A one-dimensional mixture of four Bose gases with contact repulsion

Spinless particles fill an infinite line, with ħ = 1, total density 1 and pair potentials λc δ(x − x′). We bound the ground-state energy per particle, E, at λ = 0.05, 0.1, 1 and 2.

Species | Density | Mass | c with A | c with B | c with C | c with D
A (boson) | 0.2 | 1 | 4 | 1 | 2 | 1
B (boson) | 0.2 | 1 | 1 | 6 | 5 | 6
C (boson) | 0.4 | 0.5 | 2 | 5 | 8 | 3
D (boson) | 0.2 | 4 | 1 | 6 | 3 | 8

Bounds on E and e(γ) are rounded outwards (lower ones down, upper ones up). Gaps come from the printed numbers.

A Lieb–Liniger gas of density n, inverse mass μ and coupling g has the energy density μn³e(γ)/2, with γ = g/(μn). Here e rises from γ at weak coupling to π²/3, and is enclosed from its integral equation, at the unrounded γ. The lowest state of any symmetry is bosonic, so this is a lower bound for any set of species that share μ and g. Split H into such pieces, where the μ's of those that hold a species add to at most its 1/mass, and the g's of those that hold a pair to at most its λc. The pieces' energies add to a lower bound.

λ | Piece | n | μ | g | γ | e(γ) ≥ | Energy
0.05 | ABCD | 1 | 0.091 | 0.05 | 0.549 | 0.3959 | 0.01801
0.05 | BCD | 0.8 | 0.137 | 0.1 | 0.912 | 0.5955 | 0.02089
0.05 | AC | 0.6 | 0.4 | 0.05 | 0.208 | 0.1707 | 0.00737
0.05 | BC | 0.6 | 0.75 | 0.1 | 0.222 | 0.1809 | 0.01465
0.05 | BD | 0.4 | 0.022 | 0.05 | 5.68 | 1.874 | 0.00132
0.05 | A | 0.2 | 0.509 | 0.1 | 0.982 | 0.6304 | 0.00128
0.05 | C | 0.4 | 0.622 | 0.1 | 0.402 | 0.3041 | 0.00605
So E ≥ 0.0695. Unused coupling: BD 0.1, DD 0.2.
0.1 | ABCD | 1 | 0.098 | 0.1 | 1.02 | 0.6490 | 0.03180
0.1 | BCD | 0.8 | 0.152 | 0.2 | 1.64 | 0.9198 | 0.03579
0.1 | AC | 0.6 | 0.41 | 0.1 | 0.407 | 0.3071 | 0.01360
0.1 | BC | 0.6 | 0.65 | 0.2 | 0.513 | 0.3738 | 0.02624
0.1 | A | 0.2 | 0.492 | 0.2 | 2.03 | 1.061 | 0.00209
0.1 | B | 0.2 | 0.1 | 0.1 | 5.00 | 1.768 | 0.00071
0.1 | C | 0.4 | 0.69 | 0.2 | 0.725 | 0.4963 | 0.01096
So E ≥ 0.1211. Unused coupling: BD 0.3, DD 0.5.
1 | ABCD | 1 | 0.2 | 1 | 5.00 | 1.768 | 0.1768
1 | BCD | 0.8 | 0.0476 | 0.46 | 12.1 | 2.438 | 0.0297
1 | AC | 0.6 | 0.52 | 1 | 3.21 | 1.404 | 0.0788
1 | BC | 0.6 | 0.75 | 3.54 | 7.87 | 2.133 | 0.1728
1 | A | 0.2 | 0.28 | 2 | 35.7 | 2.951 | 0.0033
1 | B | 0.2 | 0.0024 | 1 | 2080 | 3.283 | 0.00003
1 | C | 0.4 | 0.4824 | 2 | 10.4 | 2.335 | 0.0360
1 | D | 0.2 | 0.0024 | 6.54 | 13600 | 3.288 | 0.00003
So E ≥ 0.497. Unused coupling: BD 4.54, CD 1.54.
2 | ABCD | 1 | 0.25 | 1.86 | 7.44 | 2.090 | 0.261
2 | ABC | 0.8 | 0.032 | 0.136 | 5.31 | 1.818 | 0.015
2 | AC | 0.6 | 0.718 | 2 | 4.64 | 1.707 | 0.132
2 | BC | 0.6 | 0.718 | 8.004 | 18.6 | 2.687 | 0.208
2 | C | 0.4 | 0.282 | 4 | 35.5 | 2.949 | 0.027
So E ≥ 0.64. Unused coupling: AA 4.004, AB 0.004, AC 0.004, AD 0.14, BB 2, BD 10.14, CD 4.14, DD 14.14.

From above, a group of species shares one Lieb–Liniger wavefunction, with μ averaged over its particles and g over its pairs. Groups that overlap are independent, and add the mean field λc n n′ for each two of their species. Separate domains divide the line; n is then the density inside one, and its energy is weighted by its share.

λ | Group | Domain (share) | n | μ | g | γ | e(γ) ≤ | Energy
0.05 | A | 1 (1) | 0.2 | 1 | 0.2 | 1.00 | 0.6393 | 0.00256
0.05 | BD | 1 (1) | 0.4 | 0.625 | 0.325 | 1.30 | 0.7779 | 0.01556
0.05 | C | 1 (1) | 0.4 | 2 | 0.4 | 0.500 | 0.3660 | 0.02342
Mean field adds 0.04400, so E ≤ 0.0856.
0.1 | A | 1 (1) | 0.2 | 1 | 0.4 | 2.00 | 1.051 | 0.00420
0.1 | BD | 1 (1) | 0.4 | 0.625 | 0.65 | 2.60 | 1.242 | 0.02484
0.1 | C | 1 (1) | 0.4 | 2 | 0.8 | 1.00 | 0.6393 | 0.04092
Mean field adds 0.08800, so E ≤ 0.1580.
1 | A | 1 (0.32) | 0.625 | 1 | 4 | 6.40 | 1.972 | 0.0770
1 | B | 1 (0.32) | 0.625 | 1 | 6 | 9.60 | 2.282 | 0.0891
1 | C | 2 (0.52) | 10/13 | 2 | 8 | 5.20 | 1.802 | 0.4265
1 | D | 3 (0.16) | 1.25 | 0.25 | 8 | 25.6 | 2.834 | 0.1107
Mean field adds 0.1250, so E ≤ 0.829.
2 | A | 1 (0.33) | 20/33 | 1 | 8 | 13.2 | 2.496 | 0.092
2 | B | 1 (0.33) | 20/33 | 1 | 12 | 19.8 | 2.720 | 0.100
2 | C | 2 (0.52) | 10/13 | 2 | 16 | 10.4 | 2.339 | 0.554
2 | D | 3 (0.15) | 4/3 | 0.25 | 16 | 48.0 | 3.033 | 0.135
Mean field adds 0.242, so E ≤ 1.13.

Method | λ = 0.05 | λ = 0.1 | λ = 1 | λ = 2
E ≥, pieces of one species (0.03 s per λ) | 0.0315 | 0.0531 | 0.173 | 0.20
E ≥, pieces of up to two species (0.1 s) | 0.0598 | 0.1049 | 0.428 | 0.53
E ≥, pieces of up to three species (0.2 s) | 0.0690 | 0.1196 | 0.492 | 0.63
E ≥, pieces of up to four species (0.2 s) | 0.0695 | 0.1211 | 0.497 | 0.64
E ≤, all independent | 0.0876 | 0.1652 | 1.294 | 2.45
E ≤, one group | 0.0887 | 0.1643 | 0.907 | 1.27
E ≤, all apart | 0.1265 | 0.2252 | 1.000 | 1.29
E ≤, best grouping | 0.0856 | 0.1580 | 0.829 | 1.13
best gap/upper bound | 19% | 23% | 40% | 43%